The fourth electron miniband of an InAs/InP superlattice with eight layers in 35.5 nm

At zero in-plane momentum, an electron's envelope u(z) has H = −(d/dz) p (d/dz) + V, with p = (38.1/m) meV nm² for a relative mass m. These model layers repeat without end:

layer | material | d (nm) | V (meV) | m
1 | InP | 3.5 | 600 | 0.08
2 | InAs | 7 | 0 | 0.023
3 | InP | 3 | 600 | 0.08
4 | InAs | 6 | 0 | 0.023
5 | InP | 1.5 | 600 | 0.08
6 | InAs | 5 | 0 | 0.023
7 | InP | 2.5 | 600 | 0.08
8 | InAs | 7 | 0 | 0.023

Enclose miniband 4 for all Bloch vectors, in meV.

All bounds are rounded outwards (lower ones down, upper ones up). Widths, gaps and percentages come from the printed bounds.

A free (Neumann) cut lets u jump, so it can only lower the levels. A hard (Dirichlet) one forces u = 0, and can only raise them. Neither leaves any dependence on the Bloch vector. Cutting all eight interfaces leaves boxes with levels V + p(jπ/d)², from j = 0 if free and j = 1 if hard. Here p ≈ 476.3, 1656.5, 476.3, 1656.5, 476.3, 1656.5, 476.3, 1656.5 and pπ²/d² ≈ 383.7, 333.7, 522.3, 454.1, 2089, 654.0, 752.1, 333.7. Rounded outwards, the free levels start 0, 0, 0, 0, 333 and the hard ones 334, 334, 455, 654, 984.

Cutting through the middles of layers 1, 3, 5 and 7 leaves four wells.

between layers | lowest free levels ≥ | lowest hard levels ≤
1 and 3 | 97.196, 440.015 | 107.464, 504.429
3 and 5 | 101.069, 512.126 | 147.695, 699.634
5 and 7 | 119.323, 629.524 | 188.640, 929.172
7 and 1 | 95.171, 436.291 | 109.732, 514.074

Sorted, these put miniband 4 in [119.323, 188.640] and miniband 5 above 436.291, which proves a gap between them.

Each level is certified by a count. A layer's solution with end values u and w gives ⟨H − E⟩ = a(u² + w²) − 2buw, where q = √(|E − V|/p), a = pq cot qd and b = pq/sin qd (hyperbolic if E < V). Adding these forms gives an exact Schur complement, a cyclic matrix in which neighbouring interfaces couple by −b (the last by +b if u is antiperiodic). So the levels below E number Σ ⌊qd/π⌋, over layers with E > V, plus that matrix's negative pivots (Wittrick–Williams).

By Floquet theory the bottom of miniband 4 is the fourth antiperiodic level. At E = 163.81, with p and q unrounded in the later columns:

layer | E − V | q | qd | a | b
1 | −436.19 | 0.9570 | 3.350 | 456.9045 | 32.0349
2 | 163.81 | 0.3145 | 2.201 | −380.1718 | 644.8918
3 | −436.19 | 0.9570 | 2.871 | 458.7138 | 51.7961
4 | 163.81 | 0.3145 | 1.887 | −170.3117 | 548.0519
5 | −436.19 | 0.9570 | 1.436 | 510.5099 | 229.9671
6 | 163.81 | 0.3145 | 1.572 | −0.7950 | 520.9179
7 | −436.19 | 0.9570 | 2.393 | 463.4588 | 84.0154
8 | 163.81 | 0.3145 | 2.201 | −380.1718 | 644.8918

From the interface before layer 1, the diagonal is 76.7327, 76.7327, 78.5420, 288.4021, 340.1982, 509.7149, 462.6638, 83.2870 and the corner entry 644.8918. These rounded entries have pivots 76.7, 63.4, −6485, 289, −700, 585, −0.96, 42.8, of the same signs as the exact ones, so the count is 0 + 3 = 3 and the bottom is above 163.81.

The top of miniband 4 is the fourth periodic level. At E = 163.882:

layer | E − V | q | qd | a | b
1 | −436.118 | 0.9569 | 3.349 | 456.8674 | 32.0411
2 | 163.882 | 0.3145 | 2.202 | −380.6417 | 645.2614
3 | −436.118 | 0.9569 | 2.871 | 458.6773 | 51.8042
4 | 163.882 | 0.3145 | 1.887 | −170.5882 | 548.2467
5 | −436.118 | 0.9569 | 1.435 | 510.4815 | 229.9786
6 | 163.882 | 0.3145 | 1.573 | −0.9752 | 521.0327
7 | −436.118 | 0.9569 | 2.392 | 463.4236 | 84.0253
8 | 163.882 | 0.3145 | 2.202 | −380.6417 | 645.2614

From the interface before layer 1, the diagonal is 76.2257, 76.2257, 78.0356, 288.0891, 339.8933, 509.5063, 462.4484, 82.7819 and the corner entry −645.2614. These rounded entries have pivots 76.2, 62.8, −6556, 288, −702, 585, −1.7, −6.8, of the same signs as the exact ones, so the count is 0 + 4 = 4 and the top is below 163.882.

Bisecting on the same count gives the levels for each choice of cut:

cut at | bottom ≥ | top ≤ | excess over the last row's width | time
every interface | 0 | 654 | 9.2×10⁵% | –
every barrier | 119.323 | 188.640 | 9.7×10⁴% | 0.8 s
middle of layer 1 only | 163.788 | 163.905 | 65% | 0.1 s on average
middle of layer 2 only | 114 | 451 | 4.7×10⁵% | –
middle of layer 3 only | 162.38 | 165.35 | 4077% | –
middle of layer 4 only | 123 | 453 | 4.6×10⁵% | –
middle of layer 5 only | 128.6 | 177.5 | 6.9×10⁴% | –
middle of layer 6 only | 151 | 454 | 4.3×10⁵% | –
middle of layer 7 only | 155.7 | 171.6 | 2.2×10⁴% | –
middle of layer 8 only | 114 | 450 | 4.7×10⁵% | –
no cut | 163.8107 | 163.8818 | – | 0.1 s

The free cut in layer 5 loses about 35 at the bottom. Adding γu² just after it and subtracting γu² just before it changes nothing in the uncut crystal, but makes the bound 156.0331 at γ = 730, 163.1002 at γ = 1500 and 151.3027 at γ = 2900 meV nm. These γ are chosen from the uncut crystal's edge state, as about half, once and twice its p(du/dz)/u ≈ 1462 there.

With no cut, the bottom is also at most 163.8108 and the top at least 163.8817, so the width lies in [0.0709, 0.0711]. Miniband 3 ends in [113.9088, 113.9089], so the gap below lies in [49.9018, 49.9020]. Miniband 5 starts in [453.8849, 453.8850], so the gap above lies in [290.0031, 290.0033].